Density-matrix conditions for a seven-site cluster with 17 bonds in the attractive Hubbard model

The seven sites have one orbital each, and the 17 bonds are 1–2–…–7, 1–4, 1–6, 1–7, 2–5, 2–6, 2–7, 3–6, 3–7, 4–6, 4–7 and 5–7. The Hamiltonian is H = −Σ tᵢⱼhᵢⱼ + U Σ nᵢ↑nᵢ↓, where hᵢⱼ = Σσ (c†ᵢσ cⱼσ + h.c.) hops along a bond. The hopping tᵢⱼ is 0.5 on 2–6, 2–7, 4–6 and 4–7, and 1 on the other bonds, with U = −2.

We bound E₀, the lowest energy of this finite lattice model with seven electrons and any spin, by minimizing ⟨H⟩ under conditions that every two-electron density matrix obeys. The dual solutions are verified in interval arithmetic.

Bounds are rounded outwards (lower ones down, upper ones up, after a tiny safety margin that can shift even round values). Gaps, gains and their percentages come from the printed numbers.

The one-electron levels are −4.326, 0 (three times), 0.489, 1 and 2.837, so seven free electrons leave an open shell, with five in the three orbitals at 0. The best determinant found gives E₀ ≤ −13.006 and a Lanczos vector of spin 1/2 over 1225 determinants gives E₀ ≤ −13.114, a correlation energy of 0.108.

Averaged over spin rotations and the 24 permutations of the sites that preserve H, the one- and two-electron density matrices have 107 distinct entries, which fix ⟨H⟩ and are tied by ⟨Σnᵢ⟩ = 7 and ⟨c†c(Σnᵢ − 7)⟩ = 0. Condition D asks for ⟨A†A⟩ ≥ 0 for every combination A of products cc, which gives blocks of 28 singlet and 21 triplet pairs. Alone, it lets all 21 electron pairs take the ground state of two electrons with the one-body terms divided by 6. That energy is at least −2.3352 for a singlet and −0.7210 for a triplet, so E₀ ≥ 21×(−2.3352) = −49.0392. This puts 4.23 electrons in one orbital.

Q does the same for c†c†, and G for c†c less a constant, with 49 charge and 49 spin operators. T1 and T2 ask for ⟨A†A + AA†⟩ ≥ 0 with A made of ccc or of c†cc, in which three-electron terms cancel; T2 has 343 spin-½ and 147 spin-3/2 operators. Symmetry splits the blocks further.

conditions | largest block | seconds | E₀ ≥ | gap/correlation energy
DQ | 13 | 0.05 | −42.001 | 26747%
DG | 19 | 0.07 | −13.756 | 594%
DQG | 19 | 0.09 | −13.681 | 525%
DQG + T1 | 32 | 0.2 | −13.597 | 447%
DQG + T2 terms within a bond | 37 | 0.2 | −13.679 | 523%
DQG + T2 terms on any two sites | 49 | 0.2 | −13.670 | 515%
DQG + T1 + T2 | 100 | 0.7 | −13.570 | 422%
DQG at Sᶻ = ½, without the spin average | 37 | 0.2 | −13.189 | 69%

The optima found violate the missing conditions by these lowest eigenvalues, for A with a unit vector of coefficients over distinct products of spin orbitals.

optimum | Q (singlet, triplet) | G (charge, spin) | T1 (spin ½, 3/2) | T2 (spin ½, 3/2)
D | −1.5, −1.5 | −4.1, −11 | −1.8, −1.8 | −11, −11
DQ | imposed | ≈ 0, −2.5 | −0.50, −0.50 | −2.5, −2.5
DG | −0.18, −0.075 | imposed | −0.19, −0.091 | −0.20, −0.18
DQG | imposed | imposed | −0.042, −0.044 | −0.019, −0.016
DQG + T1 | imposed | imposed | imposed | −0.011, −0.011

A most violated T2 operator at the DQG optimum has 1%, 34% and 65% of its weight on one, two and three sites. Of the 0.111 that T1 and T2 gain together, T1 alone brings 76% and T2 within bonds 2%. Taking one block out of DQG lowers its unrounded bound by 28.320 for G's spin block, 0.040 for G's charge block, 0.038 for D's singlets, 0.017 for Q's singlets and 0.012 for Q's triplets, and by under 0.001 for D's triplets. Some of the uncertified optimal moments compare with the symmetry-averaged trial state's as follows.

moment | DQ | DQG | all five | trial state
⟨n₁⟩ | 1.000 | 1.411 | 1.302 | 1.635
⟨n₂⟩ | 1.000 | 0.987 | 1.103 | 0.746
⟨n₆⟩ | 1.000 | 0.395 | 0.445 | 0.302
⟨n₁↑n₁↓⟩ | 3.000 | 0.597 | 0.539 | 0.688
⟨n₂↑n₂↓⟩ | 3.000 | 0.393 | 0.448 | 0.107
⟨n₆↑n₆↓⟩ | 3.000 | 0.082 | 0.100 | 0.032
⟨h₁₂⟩ | 0.000 | 0.515 | 0.527 | 0.535
⟨h₁₆⟩ | 0.000 | 0.589 | 0.578 | 0.594
⟨h₂₆⟩ | 0.000 | 0.438 | 0.359 | 0.532
⟨h₆₇⟩ | 0.000 | 0.705 | 0.796 | 0.598
⟨S₁·S₂⟩ | 0.000 | −0.024 | −0.025 | −0.023
⟨S₁·S₆⟩ | 0.000 | −0.030 | −0.030 | −0.031
⟨S₂·S₆⟩ | 0.000 | −0.021 | −0.019 | −0.019
⟨S₆·S₇⟩ | 0.000 | −0.040 | −0.055 | −0.032
natural occupation 3 | 1.000 | 1.672 | 1.518 | 1.986
natural occupation 4 | 1.000 | 1.325 | 1.455 | 1.000
natural occupation 5 | 1.000 | 0.258 | 0.435 | 0.022

As U varies, the first three rungs give these lower bounds.

U | best determinant | trial spin | E₀ ≤ | DQ | DG | DQG | last gap/correlation energy
−4 | −17.617 | 1/2 | −17.995 | −84.001 | −19.451 | −19.377 | 366%
1 | −6.785 | 1/2 | −6.875 | −7.062 | −7.060 | −6.932 | 63%
2 | −5.557 | 1/2 | −5.630 | −6.099 | −6.050 | −5.879 | 341%
4 | −4.294 | 1/2 | −4.500 | −5.164 | −4.900 | −4.794 | 143%
8 | −2.715 | 1/2 | −3.059 | −4.069 | −3.567 | −3.437 | 110%
16 | −1.463 | 1/2 | −1.761 | −2.912 | −2.236 | −2.120 | 120%